A sum of squares for the transverse-field Ising model on an infinite chain with third-neighbour bonds

Each site has a spin ½ with Pauli matrices X, Y, Z, and a string is a product of these. H is the sum of h over all shifts of the site numbers. Enclose the ground-state energy per site, e₀, for
  (a) h = −2Z₁Z₂ − 2Z₁Z₄ − 5X₁
  (b) h = −Z₁Z₂ − 2Z₁Z₄ − X₁

Bounds are rounded outwards (lower ones down, upper ones up). Unless stated otherwise, percentages come from the rounded numbers as printed.

(a) Giving each term its own lowest eigenvalue, e₀ ≥ −9. The aim is to write the energy as a constant plus squares A†A, whose means cannot be negative. H is unchanged by shifts. Average the ground state over them, and write ≃ between operators that then have equal means. In A†A, two strings with real coefficients leave a cross term only if they commute, and a relative factor i reverses that. Take
  A₁ = 6 − 2Z₂Z₅ − 5X₅ − Z₁Z₅ − Z₃Z₅
    A₁² = 67 − 24Z₂Z₅ − 60X₅ − 12Z₁Z₅ − 12Z₃Z₅ + 4Z₁Z₂ + 4Z₂Z₃ + 2Z₁Z₃ ≃ 67 − 24Z₁Z₄ − 60X₁ − 12Z₁Z₅ − 10Z₁Z₃ + 8Z₁Z₂
  A₂ = 10 − 2Z₁Z₂ − 3Z₂Z₃ − 3Z₂Z₅ − 7X₂ − Z₂Z₄
    A₂² = 172 − 40Z₁Z₂ − 60Z₂Z₃ − 60Z₂Z₅ − 140X₂ − 20Z₂Z₄ + 12Z₁Z₃ + 12Z₁Z₅ + 4Z₁Z₄ + 18Z₃Z₅ + 6Z₃Z₄ + 6Z₄Z₅ ≃ 172 − 88Z₁Z₂ − 56Z₁Z₄ − 140X₁ + 10Z₁Z₃ + 12Z₁Z₅
Let W = A₁² + A₂², and compare it with the energy term by term:
operator | coefficient in W | in 40h
Z₁Z₂ | 8 − 88 = −80 | −80
Z₁Z₄ | −24 − 56 = −80 | −80
X₁ | −60 − 140 = −200 | −200
Z₁Z₅ | −12 + 12 = 0 | 0
Z₁Z₃ | −10 + 10 = 0 | 0
1 | 67 + 172 = 239 | 0
So 40h ≃ W − 239. As ⟨W⟩ ≥ 0, e₀ ≥ −5.975.

For an upper bound, take the state (unnormalized, with Z = 1 on ↑), repeated every two sites:
  |↑↑⟩ + 2|↑↓⟩ + 2|↓↑⟩ + 6|↓↓⟩ on sites 2 and 5, with ⟨X₂⟩ = ⟨X₅⟩ = 28/45, ⟨Z₂⟩ = ⟨Z₅⟩ = −7/9, ⟨Z₂Z₅⟩ = 29/45
A term's mean is the product of its parts' means in the blocks. The terms of h and of its shift by 1 give e₀ ≤ [−2·(−7/9)·(−7/9) − 2·(−7/9)·(−7/9) − 5·(28/45) − 2·(−7/9)·(−7/9) − 2·(29/45) − 5·(28/45)]/2 = −752/135 ≤ −5.5703.

Hence −5.975 ≤ e₀ ≤ −5.5703, a gap of 7.3% of the trial energy's depth below the spectrum's mean (at 0). A ring of 12 sites gives −5.654 (uncertified). Of the unrounded lower bound's slack in that ring, in shares rounded to add up, the squares in turn hold 41%, 59%.

(b) Term by term, e₀ ≥ −4. Average as before. Take
  A₁ = 3Z₁Z₄ − 2iZ₁Y₄ + iZ₃Y₄ − Z₁Z₃ − 2Z₁Z₅
    A₁†A₁ = 19 − 12X₄ + 6Z₁Z₃X₄ − 6Z₃Z₄ − 12Z₄Z₅ − 4Z₁Z₃ + 4Z₃Z₅ ≃ 19 − 12X₁ + 6Z₁Z₃X₄ − 18Z₁Z₂
  A₂ = 6 − 6Z₁Z₄ + iY₁Z₄ + iZ₃Y₄
    A₂†A₂ = 74 − 72Z₁Z₄ − 12X₁ − 12Z₁Z₃X₄
Let W = 2A₁†A₁ + A₂†A₂:
operator | in W | in 36h
Z₁Z₂ | 2·(−18) = −36 | −36
Z₁Z₄ | −72 | −72
X₁ | 2·(−12) − 12 = −36 | −36
Z₁Z₃X₄ | 2·6 − 12 = 0 | 0
1 | 2·19 + 74 = 112 | 0
So 36h ≃ W − 112. Thus e₀ ≥ −28/9 ≥ −3.1112.

For an upper bound, take the state, repeated every two sites:
  |↑↓⟩ + |↓↑⟩ + 7|↓↓⟩ on sites 2 and 5, with ⟨X₂⟩ = ⟨X₅⟩ = 14/51, ⟨Z₂⟩ = ⟨Z₅⟩ = −49/51, ⟨Z₂Z₅⟩ = 47/51
The terms of h and of its shift by 1 give e₀ ≤ [−(−49/51)·(−49/51) − 2·(−49/51)·(−49/51) − 14/51 − (−49/51)·(−49/51) − 2·(47/51) − 14/51]/2 = −7913/2601 ≤ −3.0422.

Hence −3.1112 ≤ e₀ ≤ −3.0422, a gap of 2.3% of the trial energy's depth below the spectrum's mean (at 0). A ring of 12 sites gives −3.084. The squares hold 93%, 7%.